Ising model on the centred square lattice, with J₁, J₂, J₂′, J₃ and h

The infinite centred square lattice consists of the integer points (x, y), of type A where x + y is even and B where it is odd, with metric R² = x² + y². Each site has a spin σ = ±1, and H = Σ J σᵢσⱼ − Σ h σᵢ, counting each pair once, with couplings labelled by symmetry class.

class | R² | example | pairs per site
1 | 1 | (0,0) to (1,0), A–B | 2
2 | 2 | (0,0) to (1,1), A–A | 1
2′ | 2 | (1,0) to (0,1), B–B | 1
3 | 4 | (0,0) to (2,0), A–A | 1

Bound the ground-state energy per site, E₀, for (J₁, J₂, J₂′, J₃, h) = (3, 1, 1, 1, 17), (5, 3, 1, 2, 3), (5, 4, 1, 2, 11), (4, 1, −2, 3, 11), (3, 1, 2, 1, 3) and (8, 2, 1, 1, 31).

With spatial averages M = ⟨σ⟩ and C = ⟨σᵢσⱼ⟩, the energy per site is E = 2J₁C₁ + J₂C₂ + J₂′C₂′ + J₃C₃ − (1/2)hM_A − (1/2)hM_B. An inequality that holds in every state of a small cluster can be averaged over all the cluster's symmetry images. That makes it a linear constraint on these moments in any configuration, periodic or not. Below, a, b, c, … are the values on a cluster's sites, in order, and brackets give the classes of their pairs. Each step adds a constraint that the last optimum violates, and minimizes E again. The steps were picked from a wider search, with the final certificate known.

For (3, 1, 1, 1, 17), E = −(17/2)M_A − (17/2)M_B + 6C₁ + C₂ + C₂′ + C₃. Term by term, E ≥ −26 at the moments (M_A, M_B, C₁, C₂, C₂′, C₃) = (1, 1, −1, −1, −1, −1).
On the pair a (0,0), b (1,0) [types AB; in class 1], L₁ = ⟨(1−a)(1−b)⟩ = 1 − M_A − M_B + C₁ ≥ 0. It was −2 at the last optimum; now linear programming gives E ≥ −14 at (1, 1, 1, −1, −1, −1).
On (0,0), (2,0) [types AA; in class 3], L₂ = ⟨(1−a)(1−b)⟩ = 1 − 2M_A + C₃ ≥ 0. It was −2; now E ≥ −12 at (1, 1, 1, −1, −1, 1).
On (1,0), (0,1) [types BB; in class 2′], L₃ = ⟨(1−a)(1−b)⟩ = 1 − 2M_B + C₂′ ≥ 0. It was −2; now E ≥ −10 at (1, 1, 1, −1, 1, 1).
On (0,0), (1,1) [types AA; in class 2], L₄ = ⟨(1−a)(1−b)⟩ = 1 − 2M_A + C₂ ≥ 0. It was −2; now E ≥ −19/2 at (0, 1, 0, −1, 1, −1).
On the right triangle a (0,0), b (2,0), c (1,1) [types AAA; ac, bc in class 2; ab in 3], ⟨(a+b+c)²⟩ = 3 + 4C₂ + 2C₃ ≥ 1, as the sum is odd, so L₅ = 1 + 2C₂ + C₃ ≥ 0. It was −2; now E ≥ −9 at (1/3, 1, 1/3, −1/3, 1, −1/3).
On the square a (1,−1), b (0,0), c (2,0), d (1,1) [types AAAA; ab, ac, bd, cd in 2; ad, bc in 3], ⟨(a+b+c+d−1)²⟩ = 5 − 8M_A + 8C₂ + 4C₃ ≥ 1, so L₆ = 1 − 2M_A + 2C₂ + C₃ ≥ 0. It was −2/3; now E ≥ −35/4 at (1/2, 1, 1/2, 0, 1, 0).
The certificate is E + 35/4 = 6L₁ + (5/8)L₂ + L₃ + (1/4)L₄ + (3/8)L₆ + (1/2)(1 − M_B), in which no term is negative. From above, a search of periodic cells suggests σ = −1 only at (0,0), with periods (2,2), (2,−2) (8-site 2×2 cell). Per cell 4 of 16, 4 of 8, 0 of 8 and 4 of 8 pairs are antiparallel, which matches the optimum, so E₀ = −35/4.
Relative to the ordering energy (a uniformly random configuration’s energy minus this one’s), 35/4, the gap went 197%, 60%, 37%, 14%, 8.6%, 2.9%, 0, and dropping one constraint reopens it to 129% (L₁), 14% (L₂), 23% (L₃), 2.9% (L₄) or 2.9% (L₆). For general couplings the multipliers are 2J₁ on L₁, (4J₃ + h − 4J₁ − 4J₂)/8 on L₂, J₂′ on L₃, (h − 4J₁ − 4J₃)/4 on L₄, (4J₁ + 4J₂ + 4J₃ − h)/8 on L₆ and (h − 4J₁ − 4J₂′)/2 on (1 − M_B). Varying h alone, the proof holds for 16 ≤ h ≤ 20. Below 16 the structure is beaten by σ = −1 only where x − y ≡ 0 mod 4 (4-site cell), with moments (0, 1, 0, 0, 1, −1). Above 20 it is beaten by σ = +1 everywhere, with moments (1, 1, 1, 1, 1, 1).

For (5, 3, 1, 2, 3), E = −(3/2)M_A − (3/2)M_B + 10C₁ + 3C₂ + C₂′ + 2C₃. With L₁ to L₆, E ≥ −13 at (0, 0, −1, 0, −1, −1).
On (0,0), (1,0), (1,1) [types ABA; ab, bc in 1; ac in 2], (a+b+c)² ≥ 1 gives L₇ = 1 + 2C₁ + C₂ ≥ 0. It was −1; now E ≥ −10 at (0, 0, −1, 1, −1, −1).
On (0,0), (1,0), (2,0) [types ABA; ab, bc in 1; ac in 3], (a+b+c)² ≥ 1 gives L₈ = 1 + 2C₁ + C₃ ≥ 0. It was −2; now E ≥ −27/4 at (1/2, 0, −1/2, 0, −1, 0).
On (0,0), (1,0), (0,1) [types ABB; ab, ac in 1; bc in 2′], (a+b+c)² ≥ 1 gives L₉ = 1 + 2C₁ + C₂′ ≥ 0. It was −1; now E ≥ −61/10 at (1/5, 2/5, −2/5, −1/5, −1/5, −1/5).
On the square a (0,0), b (1,0), c (0,1), d (1,1) [types ABBA; ab, ac, bd, cd in 1; ad in 2; bc in 2′], ⟨(a+b+c+d−1)²⟩ = 5 − 4M_A − 4M_B + 8C₁ + 2C₂ + 2C₂′ ≥ 1, so L₁₀ = 2 − 2M_A − 2M_B + 4C₁ + C₂ + C₂′ ≥ 0. It was −6/5; now E ≥ −16/3 at (0, 0, −1/3, −1/3, −1/3, −1/3).
On the centred square a (1,−1), b (0,0), c (1,0), d (2,0), e (1,1) [types AABAA; ac, bc, cd, ce in 1; ab, ad, be, de in 2; ae, bd in 3], ⟨(a+b+c+d+e)²⟩ = 5 + 8C₁ + 8C₂ + 4C₃ ≥ 1, so L₁₁ = 1 + 2C₁ + 2C₂ + C₃ ≥ 0. It was −2/3; now E ≥ −5 at (1/2, −1/2, −1/2, 0, 0, 0).
The certificate is E + 5 = (5/4)L₇ + (3/2)L₈ + (1/4)L₉ + (3/4)L₁₀ + (1/2)L₁₁. Take σ = −1 only where 2x + y ≡ 0, 1 mod 4 (8-site cell). Per cell 12 of 16, 4 of 8, 4 of 8 and 4 of 8 pairs are antiparallel, and the moments are (0, 0, −1/2, 0, 0, 0), so E₀ = −5.
Relative to the ordering energy, 5, the gap went 160%, 100%, 35%, 22%, 6.7%, 0, and dropping one constraint reopens it to 25% (L₇), 60% (L₈), 5.0% (L₉), 15% (L₁₀) or 6.7% (L₁₁). The simpler choice of σ = −1 on type A and σ = +1 on type B has moments (−1, 1, −1, 1, 1, 1), so the certificate's nonzero term is L₁₁ = 2, and it lies (1/2)·2 = 1 above the lower bound.

For (5, 4, 1, 2, 11), E = −(11/2)M_A − (11/2)M_B + 10C₁ + 4C₂ + C₂′ + 2C₃. With L₁ to L₁₁, E ≥ −29/4 at (1/6, 2/3, −1/6, 0, 1/3, −2/3).
On the sites of L₁₁, ⟨(a+b+2c+d+e−1)²⟩ = 9 − 8M_A − 4M_B + 16C₁ + 8C₂ + 4C₃ ≥ 1, so L₁₂ = 2 − 2M_A − M_B + 4C₁ + 2C₂ + C₃ ≥ 0. It was −1/3; now E ≥ −27/4 at (−1/2, 1, −1/2, 0, 1, 0).
The certificate is E + 27/4 = 2L₁ + (3/4)L₃ + (1/8)L₈ + (1/4)L₁₀ + (3/8)L₁₁ + (3/2)L₁₂. Take σ = −1 only at (0,0), (1,1), (1,3), with periods (2,2), (2,−2) (8-site 2×2 cell). Per cell 12 of 16, 4 of 8, 0 of 8 and 4 of 8 pairs are antiparallel, which matches the optimum, so E₀ = −27/4.
Relative to the ordering energy, 27/4, the gap went 7.4%, 0, and dropping one constraint reopens it to 9.3% (L₁), 11% (L₃), 3.7% (L₈), 0.74% (L₁₀) or 7.4% (L₁₂). Dropping just L₁₁ costs nothing. As C₁ = −1/2 + L₁ − (1/2)L₃ + (1/4)L₈ + (1/2)L₁₀ + (3/4)L₁₁ − L₁₂, any configuration within ε of E₀ has −1/2 − (2/3)ε ≤ C₁ ≤ −1/2 + 2ε.

For (4, 1, −2, 3, 11), E = −(11/2)M_A − (11/2)M_B + 8C₁ + C₂ − 2C₂′ + 3C₃. With L₁ to L₁₂, E ≥ −21/2 at (0, 1, 0, 0, 1, −1).
The certificate is E + 21/2 = (11/2)L₁ + (3/4)L₈ + (1/2)L₁₁ + 2(1 − C₂′) + (7/4)(1 + C₃). Take σ = −1 only where x − y ≡ 0 mod 4 (4-site cell). Per cell 4 of 8, 2 of 4, 0 of 4 and 4 of 4 pairs are antiparallel, which matches the optimum, so E₀ = −21/2.
Relative to the ordering energy, 21/2, dropping one constraint reopens the gap to 14% (L₁) or 14% (L₈). Dropping just L₁₁ costs nothing. The simpler choice of σ = −1 on type A and σ = +1 on type B has moments (−1, 1, −1, 1, 1, 1), so the certificate's nonzero terms are L₁₁ = 2 and 1 + C₃ = 2, and it lies (1/2)·2 + (7/4)·2 = 9/2 above the lower bound.

For (3, 1, 2, 1, 3), E = −(3/2)M_A − (3/2)M_B + 6C₁ + C₂ + 2C₂′ + C₃. With L₁ to L₁₂, E ≥ −7/2 at (1/6, 1/6, −1/6, 0, −2/3, −2/3).
On a (0,−1), b (1,−1), c (2,−1), d (−1,0), e (0,0), f (1,0), g (2,0), k (0,1), l (1,1), m (2,1) [types BABBABABAB], add these lines, whose means follow the arrows:
  −2(b + e + l) − 4g → −10M_A
  −(a + k) − 2(c + m) − 4f → −10M_B
  4(bf + fg + fl) + 3(ae + de + ef + ek) + 2(bc + cg + gm + lm) + ab + kl → 34C₁
  2(bg + gl) → 4C₂
  3(af + fk) + 2(cf + fm) + ad + dk → 12C₂′
  2(bl + eg) → 4C₃
  ak − df → 0, in a further class 3′, with R² = 4
  ag + al + bk + gk − 2(bd + dl) → 0, in a further class 4, with R² = 5
Over 2¹⁰ states the least sum is −18, so L₁₃ = 9 − 5M_A − 5M_B + 17C₁ + 2C₂ + 6C₂′ + 2C₃ ≥ 0. It was −5/6; now E ≥ −36/11 at (1/11, 1/11, −1/11, 0, −9/11, −9/11).
On a (0,−1), b (1,−1), c (−1,0), d (0,0), e (1,0), f (2,0), g (−1,1), k (0,1), l (1,1), m (2,1), o (0,2), p (1,2) [types BABABAABABAB], add:
  −(b + f + g + o) − 2(d + l) → −8M_A
  −(a + c + m + p) − 2(e + k) → −8M_B
  4(be + ef + gk + ko) + 3(de + dk + el + kl) + 2(ab + ad + cd + cg + fm + lm + lp + op) → 44C₁
  2(bf + go) + bd + dg + fl + lo → 8C₂
  3(ae + ck + em + kp) + 2ek → 14C₂′
  2(bl + df + do + gl) → 8C₃
  af + bm + co + gp − (ag + bc + fp + mo) → 0, in class 4
Over 2¹² states the least sum is −22, so L₁₄ = 11 − 4M_A − 4M_B + 22C₁ + 4C₂ + 7C₂′ + 4C₃ ≥ 0. It was −8/11; now E ≥ −54/17 at (3/17, 5/17, −3/17, 1/17, −7/17, −11/17).
On a cluster of 12 sites, optimized weights (not listed), checked on all 2¹² states, give L₁₅ = 19 − 10M_A − 8M_B + 38C₁ + 10C₂ + 11C₂′ + 8C₃ ≥ 0. It was −16/17; now E ≥ −230/73 at (11/73, 13/73, −11/73, 17/73, −47/73, −51/73).
On a (−1,−1), b (0,−1), c (1,−1), d (2,−1), e (−1,0), f (0,0), g (1,0), k (2,0), l (−1,1), m (0,1), o (1,1), p (2,1), r (−1,2), s (0,2), t (1,2), u (2,2) [types ABABBABAABABBABA], add:
  −3(a + f + o + u) − 4(c + k + l + s) → −28M_A
  −2(d + r) − 5(b + e + p + t) − 7(g + m) → −38M_B
  3(ab + ae + bc + cg + el + gk + kp + lm + ms + pu + st + tu) + 2(cd + dk + fg + fm + go + lr + mo + rs) + bf + ef + op + ot → 56C₁
  2(ck + ls) − (af + ou) → 2C₂
  3(be + bg + em + gp + mt + pt) + 2(dg + mr) + gm → 23C₂′
  2(ac + al + co + fk + fs + ku + lo + su) → 16C₃
Over 2¹⁶ states the least sum is −41, so L₁₆ = 41 − 28M_A − 38M_B + 56C₁ + 2C₂ + 23C₂′ + 16C₃ ≥ 0. It was −288/73; now E ≥ −163/52 at (1/13, 5/26, −5/26, 1/13, −8/13, −11/26).
The certificate is E + 163/52 = (1/104)L₃ + (11/208)L₉ + (1/8)L₁₃ + (21/208)L₁₄ + (7/208)L₁₅ + (1/208)L₁₆. Take σ = −1 only at (0,0), (1,0), (2,0), (3,1), (1,2), (3,2), (1,3), with periods (4,0), (2,4) (16-site cell). Per cell 20 of 32, 8 of 16, 12 of 16 and 10 of 16 pairs are antiparallel, and the moments are (0, 1/4, −1/4, 0, −1/2, −1/4), so −163/52 ≤ E₀ ≤ −25/8. The gap, (1/208)·2 = 1/104, comes from L₁₆ = 2. The search did not close it.
Relative to the ordering energy, 25/8, the gap went 12%, 4.7%, 1.6%, 0.82%, 0.31%, and dropping one constraint widens it to 0.44% (L₃), 0.48% (L₉), 1.6% (L₁₃), 1.0% (L₁₄), 1.1% (L₁₅) or 0.82% (L₁₆). The simpler choice of σ = −1 only at (0,0), (1,0), (1,1), (1,2), with periods (2,2), (2,−2) (8-site 2×2 cell) has moments (0, 0, 0, 0, −1, −1), so the certificate's nonzero terms are L₁₃ = 1 and L₁₆ = 2, and it lies (1/8)·1 + (1/208)·2 = 7/52 above the lower bound.

For (8, 2, 1, 1, 31), E = −(31/2)M_A − (31/2)M_B + 16C₁ + 2C₂ + C₂′ + C₃. With L₁ to L₁₆, E ≥ −63/4 at (3/10, 3/5, −1/10, 0, 1/5, −2/5).
On a (0,0), b (1,0), c (2,0), d (1,1) [types ABAA; ab, bc, bd in 1; ad, cd in 2; ac in 3], ⟨(a+b+c+d−1)²⟩ = 5 − 6M_A − 2M_B + 6C₁ + 4C₂ + 2C₃ ≥ 1, so L₁₇ = 2 − 3M_A − M_B + 3C₁ + 2C₂ + C₃ ≥ 0. It was −1/5; now E ≥ −421/27 at (5/27, 17/27, −5/27, 1/9, 7/27, −13/27).
On a cluster of 13 sites, optimized weights (not listed), checked on all 2¹³ states, give L₁₈ = 19 − 22M_A − 18M_B + 26C₁ + 9C₂ + 5C₂′ + 5C₃ ≥ 0. It was −4/3; now E ≥ −140/9 at (1/9, 7/9, −1/9, −1/3, 5/9, 1/9).
The certificate is E + 140/9 = (149/12)L₁ + (5/6)L₃ + (1/36)L₁₀ + (1/6)L₁₂ + (25/36)L₁₇ + (1/36)L₁₈. Take σ = −1 only at (0,0), (2,0), (0,2), (2,2), (1,4), with periods (3,3), (3,−3) (18-site 3×3 cell). Per cell 20 of 36, 12 of 18, 4 of 18 and 8 of 18 pairs are antiparallel, which matches the optimum, so E₀ = −140/9.
Relative to the ordering energy, 140/9, the gap went 1.3%, 0.24%, 0, and dropping one constraint reopens it to 66% (L₁), 2.1% (L₃), 0.10% (L₁₀), 0.18% (L₁₂), 0.45% (L₁₇) or 0.24% (L₁₈). As C₂′ = 5/9 − (8/3)L₁ − (1/3)L₃ + (2/9)L₁₀ − (2/3)L₁₂ − (4/9)L₁₇ + (2/9)L₁₈, any configuration within ε of E₀ has 5/9 − 4ε ≤ C₂′ ≤ 5/9 + 8ε.

The searches whose results were kept took 4 s.